Be³⁺ in a spherical cavity with a screening cloud: Temple and Lehmann bounds

In atomic units, H = −½∇² − 4/r + 3 − (4/9)r² acts in the 3D continuum region r < 1.5, with ψ = 0 at r = 1.5. The terms after the first two are the potential of a uniform cloud of charge −3 that fills the ball. Enclose E, the lowest level with ℓ = 3. Levels are counted within that sector.

Bounds, including intermediate ones, are rounded outwards (lower ones down, upper ones up). Gaps and percentages come from the printed numbers.

If E < ρ ≤ E₂, the second level, then (H − E)(H − ρ) ≥ 0. That gives Temple's E ≥ ⟨H⟩ − variance/(ρ − ⟨H⟩) whenever ⟨H⟩ < ρ. The terms 3 − (4/9)r² are at least 2. Removing the wall at r = 1.5 lowers every level, to the Coulomb level n = 3 + 2 = 5, so E₂ ≥ −4²/(2·5²) + 2 = 1.680. A share 0.14 of the kinetic energy holds −4/r above its level n = 4, −0.5/0.14. The other 0.86 sees the empty cavity, whose second level exceeds 24.11, so E₂ ≥ 0.86·24.11 − 0.5/0.14 + 2 ≥ 19.16. The tangent 4/r ≤ (13/8)/r² + 32/13 turns the empty cavity's Bessel order 7/2 into 3. That function's second positive zero exceeds 9.761, so E₂ ≥ 9.761²/4.5 − 32/13 + 2 ≥ 20.71. Rounding down, take ρ = 20.

Put r = 1.5x and write the radial function as r³ f(x). On 0 < x < 1,
  Hf = [−2x f″ − 16f′ − (24 − 27x + 9x³)f]/(9x).
The measure is x⁸ dx, and f needs f(1) = 0. The first three basis functions are
  f₁ = 1 − x,  Hf₁ = −(8/9)/x + 17/3 − 3x − x² + x³
  f₂ = x − x²,  Hf₂ = −(16/9)/x + 4/3 + (17/3)x − 3x² − x³ + x⁴
  f₃ = x² − x³,  Hf₃ = −4 + 4x + (17/3)x² − 3x³ − x⁴ + x⁵
i, j | ⟨fᵢ, fⱼ⟩ | ⟨fᵢ, Hfⱼ⟩ | ⟨Hfᵢ, Hfⱼ⟩
1, 1 | 1/495 | 2569/115830 | 162887/405405
1, 2 | 1/660 | 14591/810810 | 600767/1496880
2, 2 | 1/858 | 12433/810810 | 69976037/165405240
1, 3 | 1/858 | 149/10010 | 4418075/11027016
2, 3 | 1/1092 | 731/55440 | 48287611/110270160
3, 3 | 1/1365 | 23887/2042040 | 820577/1763580

Alone, f₁ has ⟨H⟩ = 2569/234 ≈ 10.98 and variance 78.35. Subtracting 78.35/9.02 ≈ 8.69 gives E ≥ 2.29.
The 2×2 secular equation 17199ε² − 670712ε + 4749048 = 0 has roots 9.2971 and 29.701 (rounded up), so E ≤ 9.2971. Lehmann's vector, which maximizes the Temple bound, is near
  f = 11f₁ − 9f₂ = 11 − 20x + 9x²,
  Hf = (56/9)/x + 151/3 − 84x + 16x² + 20x³ − 9x⁴,
with ⟨H⟩ = 146999/15750 ≈ 9.3333 and variance 0.85821. Subtracting 0.85821/10.667 ≈ 0.0805 gives E ≥ 9.2528.
The 3×3 secular equation ε³ − 91.72249ε² + 2088.589ε − 12282.04 ≈ 0 has roots 9.2797, 21.840 and 60.604 (rounded up), so E ≤ 9.2797. Lehmann's vector is near
  f = 9f₁ − 12f₂ + 4f₃ = 9 − 21x + 16x² − 4x³,
  Hf = (40/3)/x + 19 − 79x + (149/3)x² + 9x³ − 16x⁴ + 4x⁵,
with ⟨H⟩ = 169463/18258 ≈ 9.281575 and variance 0.075815. Subtracting 0.075815/10.718 ≈ 0.007074 gives E ≥ 9.27450.

More polynomials close the gap, which is given relative to Δ = E₂ − E ≈ 12.4:
functions | Ritz upper | Temple with Ritz's vector | Lehmann lower | gap/Δ | seconds
1 | 11.0 | 2.2 | 2.2 | 0.71 | 0.002
2 | 9.298 | 9.070 | 9.252 | 0.0037 | 0.002
3 | 9.2797 | 9.2661 | 9.2749 | 3.9e-4 | 0.003
4 | 9.27831 | 9.27733 | 9.27801 | 2.4e-5 | 0.005
6 | 9.27826795 | 9.27826752 | 9.27826780 | 1.2e-8 | 0.008

The lower bound that each floor gives, with three functions (the last is min Hψ/ψ for a polynomial with one node):
floor | ρ | Lehmann
free atom | 1.68 | no bound
shared kinetic energy | 19.16 | 9.27430
inverse-square tangent | 20.71 | 9.27544
local energy | 21.6 | 9.27631
At ρ = 20, raising the lower bound from 9.2749 to 9.27826780 closes 70% of the 3-function gap.

Local-energy bounds on the lowest level at four values of ℓ:
ℓ | lower | upper
0 | −5.070 | −5.069
1 | 1.814 | 1.815
2 | 5.483 | 5.484
3 | 9.278 | 9.279
So E lies above the lowest levels of ℓ = 0, 1 and 2.